An exciton moving across a magnetic field

An electron and a hole with mass ratio m_h/m_e = 1 have pseudomomentum K = 8 across a field B = 4, which puts their guiding centres K/B = 2 apart. In units with reduced mass and Coulomb coupling 1, their relative motion has H = ½p² + 2(x − 2)² + 2y² − 1/r. Enclose E, the lowest level with odd parity under y → −y and even parity under z → −z, in the 3D continuum.

Bounds, including intermediate ones, are rounded outwards (lower ones down, upper ones up). Gaps and percentages come from the printed numbers.

Expanded, H = H₀ − 1/r with H₀ = ½p² + 2ρ² − 8x + 8, where ρ² = x² + y². Its normal modes have Ω = 2 along x; Ω = 2 along y, with one quantum of 2 for the odd parity, and motion along z is free. So its spectrum in the sector starts at E₀ = 4.

Dropping the harmonic terms leaves the Coulomb level n = 2, so E ≥ −1/8. Giving 0.115p² to the attraction puts its level n = 2 at −0.125/0.23. Then H₀ − 0.115p² starts at 4·√0.77 ≥ 3.5099. Together, E ≥ 2.9664. From above, the trial function r e^(−λr) with nℓ, abs(m) = 2p, 1 has ⟨H⟩ = 0.5λ² − 0.5λ + 8 + 12/λ², and λ = 2.3 gives E ≤ 11.7635.

To prove E ≥ ε, show that H − ε has no negative eigenvalue. For a share t of the kinetic energy, write H − ε = [t(p² + λ²)/2 − 1/r] + W. The bracket is diagonal in the Sturmians, which are Coulomb functions with the common exponent λ and ⟨1/r⟩ = 1. Its entries are tλn − 1, with n = radial nodes + ℓ + 1, so only the first few are negative. If W ≥ 0, then W ≥ WP(PWP)⁻¹PW for any projector P (Aronszajn), and with P on a few Sturmians that leaves a finite matrix. For one function φ, with w = ⟨s, Wφ⟩ on each Sturmian s, the determinant changes sign, so that one negative eigenvalue is lifted, if ⟨φ, Wφ⟩ + Σw²/(tλn − 1) < 0. Sturmians left out of a table have w = 0.

Take t = 0.12, λ = 3 and ε = 3.21. Then H₀ − 0.06p² starts at 4·√0.88 ≥ 3.7523. That is at least ε + tλ²/2 = 3.75, so W ≥ 0. For the single Sturmian φ with nℓ, abs(m) = 2p, 1,
  Wφ = [5.28/r + 0.29 + 2ρ² − 8x]φ.
The table has each operator's element between s and φ at λ = 1. By scaling, w is their sum with the weights 0.29/3 ≈ 0.096667, 2/3³ ≈ 0.074074 and −8/3² ≈ −0.88889, plus 5.28 for s = φ.
s (nℓ, abs(m)) | overlap | ρ² | x | w | tλn − 1 | w²/(tλn − 1)
2p, 1 | 2 | 12 | 0 | 6.362 | −0.28 | −144.6
3p, 1 | −1 | −18 | 0 | −1.430 | 0.08 | 25.56
3d, 2 | 0 | 0 | −3 | 2.667 | 0.08 | 88.91
4p, 1 | 0 | 18√10/5 | 0 | 0.8433 | 0.44 | 1.616
4d, 2 | 0 | 0 | √6/2 | −1.089 | 0.44 | 2.695
4f, 1 | 0 | −8√15/5 | 0 | −0.4590 | 0.44 | 0.4788
5p, 1 | 0 | −6√5/5 | 0 | −0.1988 | 0.8 | 0.049
5f, 1 | 0 | 2√30/5 | 0 | 0.1623 | 0.8 | 0.033
The last column and ⟨φ, Wφ⟩ = 6.362 add up to −19 < 0. That lifts the bracket's only negative entry, so E ≥ 3.21.

Now P takes all Sturmians with n ≤ N. The upper bound is Rayleigh–Ritz's in the same shells, with its own λ, and both are checked in interval arithmetic.
N | functions | λ | t | lower | upper | gap/binding | seconds, given λ
2 | 1 | 2.8 | 0.13 | 3.22 | 11.8 | 24 | 0.01
3 | 3 | 2.9 | 0.096 | 3.39 | 8.1 | 13 | 0.01
4 | 7 | 2.9 | 0.082 | 3.48 | 6.1 | 7.4 | 0.01
6 | 22 | 2.9 | 0.071 | 3.556 | 4.38 | 2.3 | 0.02
8 | 50 | 2.9 | 0.067 | 3.581 | 3.88 | 0.84 | 0.02
11 | 125 | 4 | 0.039 | 3.596 | 3.687 | 0.26 | 0.06
15 | 308 | 4 | 0.037 | 3.627 | 3.650 | 0.065 | 0.3
18 | 525 | 4 | 0.036 | 3.6351 | 3.6442 | 0.026 | 0.9
The binding energy obeys 0.3558 ≤ E₀ − E ≤ 0.3649, and relative gaps use its lower end. The earlier lower bounds fall short of the best upper one by 1060% (free atom), 191% (shared kinetic energy) and 122% (one-function projection).

Keeping only the lowest angular momenta, at N = 15 and the same λ, with t searched afresh:
max ℓ | its weight in ψ at N = 18 (uncertified) | lower | upper
1 | 0.0840 | 3.14 | 11.5
2 | 0.2070 | 3.34 | 7.8
3 | 0.2332 | 3.45 | 5.8
4 | 0.1885 | 3.51 | 4.8
5 | 0.1255 | 3.548 | 4.19

The best Ritz function's moments (uncertified), with the first trial's in brackets, are ⟨1/r⟩ ≈ 0.414 (1.15), ⟨x²⟩ ≈ 4.11 (0.284), ⟨y²⟩ ≈ 0.745 (0.851), ⟨z²⟩ ≈ 2.37 (0.284) and ⟨x⟩ ≈ 1.96 (0).

Other levels, bounded the same way:
sector | level | lower | upper | level − E ≥ | ≤
even in y, even in z | 1 | 1.610 | 1.623 | −2.035 | −2.012

Varying K/B, which leaves E₀ the same:
K/B | binding at least | at most
0.2 | 0.77600 | 0.77650
1.2 | 0.5181 | 0.5224
2 | 0.3558 | 0.3649